Lower bounds from spin-reflection positivity for an 11-site piece of the square lattice in the extended Hubbard model

The sites, with one orbital each, lie on a square grid:

 1   2   3
 4   5   6
 7   8   9  10
        11

The 14 nearest-neighbour bonds are 1–2–3, 4–5–6, 7–8–9–10, 1–4, 2–5, 3–6, 4–7, 5–8, 6–9 and 9–11. The Hamiltonian is H = −t Σ hᵢⱼ + U Σ nᵢ↑nᵢ↓ + V Σ (nᵢ − 1)(nⱼ − 1), where hᵢⱼ = Σσ (c†ᵢσ cⱼσ + h.c.) hops along a bond. Here t = 1, U = 2 and V = 0.5 on the bonds, so energies are in units of t.

E(M) is the lowest energy of this finite lattice model with 11 electrons and Sᶻ = M, that is, with total spin at least M. We certify these energies and the spin gap.

Bounds are rounded outwards (lower ones down, upper ones up), unless marked ≈. Differences and percentages come from the printed numbers, and errors marked < are rounded up.

Sites 2, 4, 6, 8, 10 and 11 form one sublattice, against five in the other, and we start from half the difference, M = 1/2. Exchange particles and holes for the down spins, with a sign on one sublattice. A state becomes a 462×462 matrix W, indexed by the occupations a of six up electrons and b of six down holes. H acts as L(W) = TW + WT + D∘W, where T is the spinless hopping, ∘ multiplies entries, and D(a, b) = ½Σᵢⱼ Vᵢⱼ(aᵢ − bᵢ)(aⱼ − bⱼ) with Vᵢᵢ = 2. Moving one electron from site 1 to 2 costs D = 2 − 0.5 = 1.5. The matrix V has no eigenvalue below 0.55, so the cross term −a·Vb is minus a Gram matrix.

Replacing a Hermitian W by |W| can't raise that term and changes no other, so some lowest state has W₀ ⪰ 0 (Lieb). If W ≻ 0 and L(W) ⪰ eW, then E(1/2) tr(W₀W) = tr(W₀L(W)) ≥ e tr(W₀W). This matrix form of Barta's bound needs only 462×462 factorizations for 213,444 amplitudes. The one-electron levels are ±2.887, ±1.795, ±1.414, ±0.669 and 0 (three times). W = 1 has L(W) = 2T, so the lowest six give e ≈ 2×(−6.765) = −13.530. The best determinant found gives −9.74749 and a converged Lanczos vector −10.11811. Errors below are measured from the latter, as shares of the correlation energy between the two, 0.37062.

The matrix exp(−βT) is a projected spin-density-wave state, and multiplying its entries by exp(−gD), a Jastrow factor, keeps it positive. With tr W² = 1 and δ = 10⁻⁷ added to the diagonal, the largest e and the Rayleigh quotient bracket E(1/2) (a dash is below −100):

β | g = 0 | g = 0.05 | g = 0.1 | g = 0.2 | g = 0.3
0.3 | [−11.6, −6.8] | [−11.7, −6.5] | [−11.8, −6.2] | [−12.0, −5.5] | [−12.1, −4.9]
0.5 | [−11.2, −8.7] | [−11.04, −8.5] | [−11.10, −8.2] | [−11.4, −7.6] | [−11.6, −7.0]
0.7 | [−19.3, −9.44] | [−11.4, −9.35] | [−10.76, −9.21] | [−11.00, −8.7] | [−11.3, −8.2]
1.5 | [–, −9.75] | [−39, −9.90] | [−16.7, −9.98] | [−11.00, −9.95] | [−11.3, −9.70]
3 | [–, −9.55] | [−52, −9.78] | [−28, −9.93] | [−16.6, −10.038] | [−14.9, −9.91]
10 | [–, −9.43] | [–, −9.67] | [–, −9.84] | [–, −9.98] | [–, −9.89]

The best lower bound here, at β = 0.7 and g = 0.1, errs by 173%, and the best upper bound, at β = 3 and g = 0.2, by 22%. The latter state's own lower bound is worse than that of W = 1. Lanczos vectors grown from W = 1 needn't be positive, so δ is tuned for their lower bounds.

steps | least eigenvalue of W | δ | E(1/2) ≥ | error | E(1/2) ≤ | error
4 | −0.02 | 0.03 | −11.26 | 308% | −8.640 | 399%
8 | −0.004 | 0.03 | −10.54 | 114% | −9.988 | 35%
12 | −0.002 | 0.03 | −10.73 | 165% | −10.091 | 7.3%
16 | −9×10⁻⁴ | 0.01 | −10.51 | 106% | −10.101 | 4.6%
24 | −6×10⁻⁴ | 0.003 | −10.42 | 81% | −10.1170 | 0.30%
32 | −2×10⁻⁵ | 3×10⁻⁴ | −10.141 | 6.2% | −10.11809 | 0.0054%
48 | 5×10⁻⁶ | 10⁻⁵ | −10.1202 | 0.56% | −10.11811 | <0.003%

After 100 Lanczos steps, W's eigenvalues begin 0.735, 0.553, 0.164, 0.124 and 0.121. With δ = 10⁻⁷ it proves −10.11812 ≤ E(1/2) ≤ −10.11811, in 1 s. Other sectors go the same way.

M | size of W | free electrons | E(M) ≥ | E(M) ≤ | E(M) − E(M − 1)
1/2 | 462 | −13.530 | −10.1182 | −10.1181 | –
3/2 | 330 | −13.530 | −9.9975 | −9.9974 | [0.1206, 0.1208]
5/2 | 165 | −12.192 | −9.1019 | −9.1018 | [0.8955, 0.8957]
7/2 | 55 | −9.364 | −7.0357 | −7.0356 | [2.0661, 2.0663]
9/2 | 11 | −5.774 | −4.3360 | −4.3359 | [2.6996, 2.6998]
11/2 | 1 | 0.000 | 0.0000 | 0.0000 | [4.3359, 4.3360]

So the ground state is a doublet, and the lowest state of higher spin is 0.1206 to 0.1208 above it, against 0.000 for free electrons.